Which of these steps are valid? Checking proposed lower bounds for the ¹P° energy of Ni²²⁺

In Ni²²⁺, N = 6 electrons move around a fixed nucleus of charge Z = 28. In atomic units their nonrelativistic Hamiltonian is H = Σ h_i + Σ 1/r_ij, with h = −½∇² − Z/r and the second sum over the 15 pairs. We bound E, the lowest energy with total spin S = 0, orbital angular momentum L = 1 and odd parity, in the continuum and not just in a basis set. H conserves those and the z components of S and L, so we fix them all. States and levels of H always mean those of this sector. Working is shown rounded, but the final bounds have been verified in interval arithmetic from the exact integrals. Bounds on E are rounded outwards, and other bounds may be too. Some working uses unrounded values, so its last digits may not match, and a number printed as zero may only be small.

Shells and pairs
The levels of h are −Z²/2n², which is −392 for the K shell (1s) and −98 for the L shell (2s and 2p). Call everything orthogonal to them external, or X. There h ≥ −Z²/18 = −43.6. The lowest occupation of the shells is K²L⁴, with a one-electron energy of −(3/2)Z² = −1176. Its only ¹P° term comes from the configuration 1s² 2s 2p³. Call it Φ. Here are the hydrogenic pair states, with the mean number of pairs that Φ has in each.
pair | number | ⟨r₁₂⟩ | ⟨1/r₁₂⟩
1s² ¹S | 1 | 0.07812 | 17.50
1s2s ¹S | 1/2 | 0.2204 | 6.491
1s2s ³S | 3/2 | 0.2236 | 5.262
1s2p ¹P° | 3/2 | 0.1824 | 7.276
1s2p ³P° | 9/2 | 0.1922 | 6.320
2s² ¹S | 0 | 0.3023 | 4.211
2s2p ¹P° | 3/2 | 0.2402 | 5.359
2s2p ³P° | 3/2 | 0.3181 | 3.719
2p² ¹S | 2/3 | 0.2440 | 6.070
2p² ³P | 3/2 | 0.2578 | 4.594
2p² ¹D | 5/6 | 0.2523 | 5.184
The pairs 2s² ¹S and 2p² ¹S have the same symmetry. The element between them is 0.06742 for r₁₂.

The upper bound
Summed over the pairs, the repulsion is 17.50 + (1/2)·6.491 + (3/2)·5.262 + (3/2)·7.276 + (9/2)·6.320 + (3/2)·5.359 + (3/2)·3.719 + (2/3)·6.070 + (3/2)·4.594 + (5/6)·5.184 = 96.9, so the hydrogenic state has the energy −1079.1. With Z − q in place of Z in its orbitals, it has −(3/2)(Z² − q²) + 3.460(Z − q). That is least at q = 1.15, and gives E ≤ −1081.1. Hydrogenic orbitals with the separate charges 27.6 for 1s, 26.3 for 2s and 25.3 for 2p, made orthogonal in order of n, give E ≤ −1082.5.

A valid lower bound to start from
Bazley's inequality says that 1/r₁₂ ≥ Π(Π r₁₂ Π)⁻¹Π for any projector Π on pair states. For each pair we may choose Π according to where the other electrons are, since that commutes with everything that acts on the pair. Take Π to project on the KK, KL or LL pair states, whichever makes the number of K electrons 2. The resulting Hamiltonian conserves the occupation of the shells. With two K electrons, each pair within the K and L shells keeps a repulsion of 1/⟨r₁₂⟩. The exception is 2s² ¹S with 2p² ¹S, whose 2 × 2 matrix has to be inverted. That gives them 3.525 and 4.367, with −0.9739 between them. All other pairs keep nothing.

Φ keeps a repulsion of 12.80 + (1/2)·4.538 + (3/2)·4.472 + (3/2)·5.481 + (9/2)·5.203 + (3/2)·4.163 + (3/2)·3.144 + (2/3)·4.367 + (3/2)·3.879 + (5/6)·3.964 = 76.4, which gives an energy of −1099.6. Each other occupation that occurs in the sector has a floor under its energy.
occupation | one-electron energy ≥ | lowest term | repulsion kept | floor
K²L³X | −1121.6 | 1s² 2s² 2p with 1s² 2p³ ²P° | 51.5 | −1070.1
K²L²X² | −1067.1 | 1s² 2s² with 1s² 2p² ¹S | 34.1 | −1033.1
Of the remaining occupations that symmetry doesn't rule out, K²LX³ has the lowest floor, −990.9.
So −1099.6 ≤ E ≤ −1082.5. Here, as exercises, are some proposals for other steps that a proof might take. We set them knowing the answers, and any of them may be wrong on purpose. An operator inequality has to hold in every state, so one test function can refute it, but only an argument can confirm it.

Proposal 1
Sharpen Bazley's inequality for the KL and LL pairs of Φ, by letting a pair that leaves its shells attract with strength κ = 3. Those pairs now lose Δ = 15.8 of their repulsion, and the parts of ψ/r₁₂ that leave their shells have a total squared norm of σ² = 218. The Schur complement cuts the loss to 1/(1/Δ + κ/σ²) = 13.0. Since −1070.1 − κ is still high enough, E ≥ −1096.8.
Check: The inequality for each pair is right. But a state pays κ once for every pair whose removal leaves the same shells as removing one of those pairs from K²L⁴. The lowest floor after paying is that of K²L³X, which has five such pairs, and falls to −1070.1 − 5·3 = −1085.1. That is still above the claim, so the result is valid, though its reason was incomplete.

Proposal 2
Raise the floor under external p electrons. Count the p orbitals χ with radial part r² exp(−5.1r) along with the K and L shells. Then every p orbital orthogonal to all of these has ⟨h⟩ ≥ −24.5.
Check: Made orthogonal to 2p, χ has the weight 0.672 in 3p, at −43.6, and 0.325 in 4p, at −24.5. The combination of those two that is orthogonal to χ has ⟨h⟩ = −(0.325·43.6 + 0.672·24.5)/0.997 = −30.7. So the step is false. In the other direction, an orbital orthogonal to χ has a weight of at most 1 − 0.672 in 3p, and the rest is at −24.5 or above. So ⟨h⟩ ≥ −30.8 is valid.

Proposal 3
Use Onsager's inequality, Σ 1/r_ij ≥ Σ (w∗σ)(r_i) − ½∫σ(w∗σ) − Nw(0)/2 for any charge σ, with w(r) = 1/(r + 0.046).
Check: This w is at most 1/r. The argument also needs the w-energy of the electrons minus σ to be nonnegative, so the Fourier transform of w must be nonnegative. This w is the integral over t > 0 of exp(−0.046t) exp(−tr), and exp(−tr) has the transform 8πt/(k² + t²)². So the step is valid. Its last term costs 6·21.7/2 = 65.2, where the whole repulsion of Φ is 96.9.

Proposal 4
Let the pair state ψ = 1s² ¹S keep more, at the price of an attraction in every other pair state: 1/r₁₂ ≥ 16.9|ψ⟩⟨ψ| − κ(1 − |ψ⟩⟨ψ|), with κ = 100.
Check: This gives up 17.50 − 16.9 = 0.600 in ψ. Test it on f = [1 + c(r₁₂ − ⟨r₁₂⟩)]ψ, which keeps the electrons further apart and has ⟨ψ|f⟩ = 1. With u = ⟨r₁₂⟩⟨1/r₁₂⟩ − 1 = 0.367, its repulsion is ⟨1/r₁₂⟩ − 2cu + c²u⟨r₁₂⟩, and its weight outside ψ is c² times the variance of r₁₂, which is 0.00155. At the worst c, 2.00, we find that ψ must give up at least 0.367²/(0.367·0.0781 + 100·0.00155) = 0.734. So the step is false. For a sufficient condition, the Schur complement shows that it is enough to give up 1/(1/Δ + κ/σ²), where Δ = ⟨1/r₁₂⟩ − 1/⟨r₁₂⟩ = 4.70 and σ² = 216 is the variance of 1/r₁₂. That comes to 1.48, so the step becomes valid with 16.0 in place of 16.9.

Proposal 5
For the pair state ψ = 1s2s ³S, use 1/r₁₂ ≥ w|ψ⟩⟨ψ| with w = 1/√⟨r₁₂²⟩.
Check: Here w = 1/√0.05740 = 4.17. The sharpest test is the function f = r₁₂ψ, for which the left side is ⟨f|1/r₁₂|f⟩ = ⟨r₁₂⟩ = 0.224 and the right side is w⟨r₁₂⟩² = 0.209. So the step is valid, and follows from Bazley's inequality, which keeps 1/0.2236 = 4.47.

Proposal 6
Replace the repulsion by a simpler function, with 1/r₁₂ ≥ 14 exp(−5.5r₁₂).
Check: The function exp(5.5r)/r is least at r = 1/5.5, where it is 5.5e = 15.0. That has to be at least 14, so the step is valid. Summed over the pairs of Φ, the right side has the mean 14·5.29 = 74.1, against the 76.4 that Bazley's inequality keeps.

Proposal 7
Let each K electron screen the others like a point charge of 0.7. That is, for a pair with exactly one electron in the 1s orbital, take the mean of 1/r₁₂ to be at least 0.7 times the other electron's mean of 1/r.
Check: An L electron has ⟨1/r⟩ = Z/4. So the KL pairs of Φ would need a repulsion of at least 39.2, and have (1/2)·6.491 + (3/2)·5.262 + (3/2)·7.276 + (9/2)·6.320 = 50.5. So it holds in Φ. But it is false as an inequality, since an electron close to the nucleus has any large 1/r, while the potential of the 1s cloud never exceeds 28.

Proposal 8
Turn a pair term into a one-electron term. If there are n 2p electrons, the number of pairs among them is at least 1.5n − 2.
Check: There are n(n − 1)/2 pairs. In Φ that is 3, against 2.5. Completing the square for any real n would need the constant 2²/2 = 2. But n is a whole number, and 1.5n − n(n − 1)/2 is then at most 2, which it reaches at n = 2. So the step is valid.